Quantum energy of a crystal with the three-sublattice triangular structure at T = 1/10

An infinite planar crystal has lattice vectors (1, 1) and (−1, 2) along two unit axes at 60°, with A of mass 4 at (0, 0), B of mass 1 at (1, 0) and C of mass 8 at (2, 0). Each pair along a unit vector n has energy ½κ(n·(u − u′))² in its in-plane displacements, with κ = 3 at distance 1 and κ = 1 at distance √3. With ħ and Boltzmann's constant 1, bound W, the excess of the quantum over the classical mean energy per mode.

Bounds are rounded outwards (lower ones down, upper ones up), and the gaps between them come from the printed numbers.

W is the mean of g = T(y coth y − 1), y = 5√x, over the eigenvalues x = ω² of D, the matrix of force constants with each row divided by the mass of its site. As a sum of 2Tx/(x + ν²) over Matsubara frequencies ν, g(x) has derivatives of alternating sign. Since (a − b)² ≤ 2a² + 2b² for each spring, x is at most twice the highest ω² of one atom with the rest clamped, so x ≤ 24.

Site A has three springs of 3 to mass 8, three springs of 3 to mass 1 and six springs of 1 to mass 4, so its own block of D has eigenvalues 3, 3 and it adds to tr D² 2×3² + 3×9/32 + 3×9/4 + 6×1/16 = 831/32.
Site B has three springs of 3 to mass 8, three springs of 3 to mass 4 and six springs of 1 to mass 1, so its own block of D has eigenvalues 12, 12 and it adds to tr D² 2×12² + 3×9/8 + 3×9/4 + 6×1 = 2433/8.
Site C has three springs of 3 to mass 4, three springs of 3 to mass 1 and six springs of 1 to mass 8, so its own block of D has eigenvalues 3/2, 3/2 and it adds to tr D² 2×(3/2)² + 3×9/32 + 3×9/8 + 6×1/64 = 141/16.

For k = 0, 1, …, the moments mₖ = ⟨xᵏ⟩ begin 1, 11/2, 3615/64, 710905/1024, then about 8962.56, 118030. The means of (24 − x)xᵏ begin 37/2, 4833/64, 677255/1024, then about 7699.28, 97071.5. These means, and the rules and series below, use the unrounded moments.

A Gauss, Radau or Lobatto rule replaces the spectrum by a few weighted nodes with the same moments up to order K, fixing none, one or both ends of x's range as nodes. The others are the roots of a polynomial that is orthogonal under the weight which vanishes at those ends. The rule integrates a Hermite interpolant of g, whose remainder has one sign, so rules with a node at 0 give lower bounds and the others upper bounds.
K = 1: Lobatto gives (37/48) g(0) + (11/48) g(24), so W ≥ 0.538.
   Gauss gives g(11/2), so W ≤ 1.073.
K = 2: Radau gives 0.4645 g(0) + 0.5355 g(3615/352), so W ≥ 0.804.
   Radau gives 0.9288 g(4.082) + 0.07120 g(24) ≈ 0.8454 + 0.1673, so W ≤ 1.013.
K = 3: Lobatto gives 0.4116 g(0) + 0.5657 g(8.758) + 0.02273 g(24) ≈ 0 + 0.7805 + 0.0534, so W ≥ 0.833.
   Gauss, from the roots of 107456x² − 1571140x + 2571685, gives 0.6666 g(1.878) + 0.3334 g(12.74) ≈ 0.390 + 0.562, so W ≤ 0.952.
K = 4: Radau, from the roots of x² − 16.055x + 38.657, gives 0.1769 g(0) + 0.5206 g(2.950) + 0.3025 g(13.11) ≈ 0 + 0.395 + 0.517, so W ≥ 0.912.
   Radau, from the roots of x² − 14.158x + 22.041, gives 0.6518 g(1.781) + 0.34566 g(12.377) + 0.002545 g(24) ≈ 0.3697 + 0.5735 + 0.0060, so W ≤ 0.950.

Gaps are relative to the last row's midpoint, W ≈ 0.938, and some odd K are skipped.
K | W ≥ | W ≤ | gap/W
5 | 0.919 | 0.945 | 2.8%
6 | 0.928 | 0.944 | 1.7%
7 | 0.9297 | 0.9396 | 1.1%
8 | 0.9344 | 0.9394 | 0.53%
10 | 0.9365 | 0.9388 | 0.25%
12 | 0.9370 | 0.9382 | 0.13%
14 | 0.93747 | 0.93798 | 0.054%
16 | 0.93757 | 0.93782 | 0.027%
18 | 0.93767 | 0.93779 | 0.013%
These rules and 18 exact moments took 0.6 s. The Wigner–Kirkwood series begins with about 4.583 − 78.45 + 2296 − 74095 ≈ −71873, with growing terms. At K = 8, knowing only x ≤ 48 gives W ≤ 0.9395, and having no ceiling W ≤ 0.9396, which multiply the gap by 1.0 and 1.0.

Taking diagonal elements on B alone, with moments 1, 12, 2433/16, 1005135/512, 210437901/8192, 5572990575/16384, …, bounds its kinetic energy per coordinate: 0.8544905 ≤ ⟨p²/2m⟩ ≤ 0.8545005, where classically it is 1/20.